Temple's bound by hand for the lowest Pᵉ level of charges −3, −1, +10 with masses 5, 1, ∞

Particles 1, 2 and 3 have charges −3, −1, +10 and masses 5, 1, ∞, and move in continuous space. With ħ = 1,
H = p₁²/10 + p₂²/2 − 30/r₁ − 10/r₂ + 3/r₁₂,
where r₁ and r₂ are measured from particle 3.
The Pᵉ sector has L = 1 and even parity. It has no s orbitals, so its continuum starts at E∞ = −562.5, the 2p energy of the pair (1, 3). Enclose its lowest level E₁ with a single exponential, relative to the binding energy B = E∞ − E₁.

Bounds are rounded outwards (lower ones down, upper ones up). Gaps and the final percentages come from the printed numbers.

The next level. Removing the positive term 3/r₁₂ lowers the first levels to −575 (2p2p), −568.055… (2p3p) and −565.625 (2p4p). On 2p2p and 2p3p, r₁₂ has the matrix D ≈ [0.50133, −0.17662; −0.17662, 1.2506], and by Cauchy–Schwarz 1/r₁₂ is at least the operator that is D⁻¹ on them and 0 elsewhere (Bazley's projection). Adding 3D⁻¹ to their energies gives [−568.703, 0.889; 0.889, −565.531], with eigenvalues −568.935 and −565.299. 2p4p and the higher states stay put, so, rounding down, E₂ ≥ −565.63. With no level in between, (H − E₁)(H + 565.63) ≥ 0, which is Temple's E₁ ≥ ⟨H⟩ − σ²/(−565.63 − ⟨H⟩) for a state with ⟨H⟩ < −565.63 and variance σ².

An uncorrelated function. Take φ = A exp(−75r₁ − 3.4r₂), with wⱼ = xⱼ + iyⱼ, A = w₁z₂ − z₁w₂ and θᵢ the angle at particle i:
Hφ/φ = −568.28 − 3.2/r₂ + 3/r₁₂.
Here ⟨1/r₂⟩ = 1.7 and ⟨1/r₁₂⟩ ≈ 1.69654, so ⟨H⟩ ≈ −568.28000 − 5.44000 + 5.08962 = −568.63038, which rounds up to −568.6303. Also ⟨1/r₁₂²⟩ ≈ 3.83039, ⟨1/r₂²⟩ = 289/75 and ⟨1/(r₂r₁₂)⟩ ≈ 3.83245. The covariances of 1/r₂ and 1/r₁₂ are
[0.9633, 0.9483; 0.9483, 0.9521].
Weighted by the coefficients in Hφ/φ, the diagonal gives 9.864 + 8.569 and the cross terms −18.207, so σ² ≈ 0.226. Subtracting 0.226/3.0003 gives −568.7057 ≤ E₁ ≤ −568.6303.

A correlated function. Take φ = A exp(−75r₁ − 3.6r₂ + 0.05r₁₂):
Hφ/φ = −568.9815 − 2.8/r₂ + 2.88/r₁₂ + 0.75 cos θ₁ + 0.18 cos θ₂.
Here ⟨1/r₂⟩ ≈ 1.775055, ⟨1/r₁₂⟩ ≈ 1.771013, ⟨cos θ₁⟩ ≈ 0.04789369 and ⟨cos θ₂⟩ ≈ 0.9977851, so ⟨H⟩ ≈ −568.98150 − 4.97015 + 5.10052 + 0.03592 + 0.17960 = −568.63561, which rounds up to −568.6356. The covariances of 1/r₂, 1/r₁₂, cos θ₁ and cos θ₂ are
[1.0504, 1.0325, 0.027533, −0.0036846; 1.0325, 1.0368, −1.7475e-4, −0.0036407; 0.027533, −1.7475e-4, 0.19966, −9.7084e-5; −0.0036846, −0.0036407, −9.7084e-5, 3.7542e-5].
Weighted by the coefficients in Hφ/φ, the diagonal gives 8.235 + 8.600 + 0.112 + 0.000001 and the cross terms −16.769, so σ² ≈ 0.178. Subtracting 0.178/3.0056 gives −568.6949 ≤ E₁ ≤ −568.6356.

For scale, a separate calculation with 111 Hylleraas terms gives −568.6367075 ≤ E₁ ≤ −568.6367035, whose upper end gives B ≈ 6.14. These are several choices of exp(−αr₁ − βr₂ + γr₁₂), some tuned on a coarse grid:
choice | α, β, γ | E₁ ≤ | σ² | E₁ ≥ | gap/B
hydrogenic | 75, 5, 0 | −567.5326 | 18.3 | −577.16 | 1.6
tuned for ⟨H⟩ at γ = 0 | 75, 3.6, 0 | −568.63229 | 0.231 | −568.7093 | 0.013
tuned for Temple at γ = 0 | 75, 3.4, 0 | −568.6303 | 0.226 | −568.7057 | 0.012
tuned for ⟨H⟩ | 75, 3.6, 0.1 | −568.6359 | 0.3885 | −568.7652 | 0.021
tuned for Temple | 75, 3.6, 0.05 | −568.6356 | 0.178 | −568.6949 | 0.0097
exact cusps | 75, 5, 1.25 | −568.4560 | 70.0 | −593.3 | 4.0

One more term, ψ = (1 + t f) A exp(−75r₁ − 3.6r₂ + 0.05r₁₂), with t chosen for the lower bound:
f | t | E₁ ≤ | σ² | E₁ ≥ | gap/B
r₁₂ | −0.017 | −568.6348 | 0.1662 | −568.6902 | 0.0090
r₁₂² | −0.018 | −568.6342 | 0.1452 | −568.6826 | 0.0079
r₁r₂ cos θ₃ | 0.04 | −568.63569 | 0.1355 | −568.6808 | 0.0073
r₂² | 0.079 | −568.6333 | 0.1763 | −568.6921 | 0.0096
(r₁₂ − r₂) | −0.02 | −568.6356 | 0.1585 | −568.6884 | 0.0086
The table leaves out f = (r₁ − r₂)², r₁r₂, r₁ and r₂, each of which removes under 3% of the lower bound's error. For f = r₁r₂ cos θ₃, in Lehmann's form, E₁ ≥ −565.63 + ‖(H + 565.63)ψ‖²/⟨ψ|H + 565.63|ψ⟩ ≈ −565.63 − (9.2118 − 2.1308t + 26.916t²)/(3.0056 + 0.0041984t − 0.059693t²), which at t = 0.04 is at least −568.6808.

Measured from −568.6367035, that function's upper bound is 0.017% of B higher and its lower bound 0.72% lower, against 104% without repulsion. Bazley's small matrix itself gives E₁ ≥ −568.94, which is 4.9% lower.